Lowest level of a polyomino of 17 squares with free and attractive walls

· · A · · ·
· · B · · ·
C · D E · ·
F G H I J K
L M N O · ·
· · P Q · ·

In the union of these 17 unit squares, a particle has the energy ∫|∇ψ|² + ∮αψ², so that ∂ψ/∂n + αψ = 0 on the boundary. Here α = −2 along the bottom of LM, the right of AB and the right of K; and α = 0 (free, or Neumann) on every other wall. Bound the lowest eigenvalue λ, in the continuum. Also bound s = ∫ψ² over the walls with α = −2, for the normalized ground state.

Bounds are rounded outwards (lower ones down, upper ones up). Gaps and the bounds on s come from the printed numbers.

A constant ψ gives λ ≤ (−2×5)/17 = −10/17. Along a straight run of squares, the energy per unit probability is at least the lowest level of an interval with the same length and end coefficients.

direction | runs | length | α at the ends | level ≥
along x | A, B | 1 | −2, 0 | −4.2657
along x | C | 1 | 0, 0 | 0
along x | DE, PQ | 2 | 0, 0 | 0
along x | FGHIJK | 6 | −2, 0 | −4.0001
along x | LMNO | 4 | 0, 0 | 0
along y | ABDHNP | 6 | 0, 0 | 0
along y | CFL | 3 | −2, 0 | −4.0001
along y | EIOQ | 4 | 0, 0 | 0
along y | GM | 2 | −2, 0 | −4.0054
along y | J, K | 1 | 0, 0 | 0

No square's two runs are cheaper than G's, so slicing gives λ ≥ −8.0055.

From above, try a piecewise bilinear ψ with these corner values:

 ·  ·  0  0  ·  ·  ·
 ·  ·  0  0  ·  ·  ·
 0  0  0  0  0  ·  ·
 0  0  0  0  0  2 17
 0  0  0  0  0  2 17
 0  0  0  0  0  ·  ·
 ·  ·  0  0  0  ·  ·

Summed over A to Q, ∫|∇ψ|² = (0 + 0 + 0 + 0 + 0 + 0 + 0 + 0 + 0 + 24 + 1350 + 0 + 0 + 0 + 0 + 0 + 0)/6 = 229 and ∫ψ² = (0 + 0 + 0 + 0 + 0 + 0 + 0 + 0 + 0 + 48 + 3924 + 0 + 0 + 0 + 0 + 0 + 0)/36 = 331/3. The integral of ψ² is 289 where α = −2. So λ ≤ −1047/331 ≤ −3.163.

Hersch's method gives each shared edge its own number p, and adds p∫ψ² over that edge to the energy on one side and −p∫ψ² on the other, which changes nothing in total. Each square then separates into intervals with these Robin coefficients at their ends (α at walls), and λ is at least the lowest square's level. The table gives each interval's two coefficients and its ground state, with rounded constants and coordinates measured within the square, and adds up the exact levels, each rounded down.

square | x ends: ground state | y ends: ground state | level ≥
A | (0, −2): cosh(2.07x) | (0.293, 0): cos(0.516(1−y)) | −4.2657 + 0.2664 = −3.9993
B | (0, −2): cosh(2.07x) | (0.864, −0.293): sin(0.516y + 0.54) | −4.2657 + 0.2662 = −3.9995
C | (0, 0): 1 | (−1.927, 0): cosh(2.00(1−y)) | −3.9962
D | (0, −1.607): cosh(1.71x) | (0.194, −0.864): cosh(1.03y + 0.19) | −2.9401 − 1.0590 = −3.9991
E | (1.607, 0): cos(1.01(1−x)) | (−2.19, 0): cosh(2.24(1−y)) | 1.0196 − 5.0185 = −3.9989
F | (0, −0.404): cosh(0.682x) | (−1.881, 1.927): sinh(1.88(1−y) + 2.2) | −0.4648 − 3.5341 = −3.9989
G | (0.404, −1.826): cosh(1.88x + 0.22) | (−0.397, 0): cosh(0.675(1−y)) | −3.5406 − 0.4556 = −3.9962
H | (1.826, −1.899): cosh(1.90x + 2.0) | (−0.18, −0.194): cosh(0.621y − 0.30) | −3.6127 − 0.3861 = −3.9988
I | (1.899, −2.68): cosh(2.68x + 0.88) | (2.285, 2.19): cos(1.79y − 0.91) | −7.2054 + 3.2083 = −3.9971
J | (2.68, −2.01): sinh(2.00x + 0.96) | (0, 0): 1 | −3.9973
K | (2.01, −2): sinh(2.00x + 3.0) | (0, 0): 1 | −3.9993
L | (0, 0.01): cos(0.0998x) | (−2, 1.881): cosh(2.00(1−y) + 1.7) | 0.0099 − 4.0092 = −3.9993
M | (−0.01, 0.21): cos(0.431x + 0.023) | (−2, 0.397): cosh(2.05(1−y) + 0.20) | 0.1853 − 4.1847 = −3.9994
N | (−0.21, −2.253): cosh(2.31x − 0.091) | (1.784, 0.18): sin(1.15y + 0.57) | −5.3234 + 1.3277 = −3.9957
O | (2.253, 0): cos(1.11(1−x)) | (2.028, −2.285): cosh(2.29y + 1.4) | 1.2370 − 5.2342 = −3.9972
P | (0, −0.429): cosh(0.706x) | (0, −1.784): cosh(1.87y) | −0.4980 − 3.4995 = −3.9975
Q | (0.429, 0): cos(0.612(1−x)) | (0, −2.028): cosh(2.09y) | 0.3741 − 4.3719 = −3.9978

Hence λ ≥ −3.9995, set by B. Subdividing tightens this. Each row below uses the optimal p on its grid for the lower bound, and Rayleigh–Ritz with piecewise biquadratic functions for the upper one. Graded parts grow as 1:3:5:… from both ends.

parts per side | numbers p | functions | lower | upper | gap/(−upper) | time
1 | 21 | 95 | −3.9993 | −3.9378 | 1.6% | 10 ms
2 equal | 110 | 325 | −3.9992 | −3.9939 | 0.13% | 30 ms
4 graded | 492 | 1193 | −3.9991 | −3.9980 | 0.028% | 70 ms
8 graded | 2072 | 4561 | −3.999041 | −3.998952 | 0.0022% | 0.3 s
16 graded | 8496 | 17825 | −3.9990313 | −3.9990226 | 0.00022% | 1.3 s

If α = −2 is changed to β, the old ground state shows that the new level is at most −3.9990226 + (β + 2)s.

β | lower | upper | hence
−3 | −9.0000 | −8.9998 | s ≤ 5.01
−2.2 | −4.8396 | −4.8394 | s ≤ 4.21
−1.8 | −3.2381 | −3.2380 | s ≥ 3.80
−1 | −1.0686 | −1.0680 | s ≥ 2.93

The best biquadratic trial state has s = 4.00, with 100.0% along the right of K, <0.1% along the bottom of LM and <0.1% along the right of AB.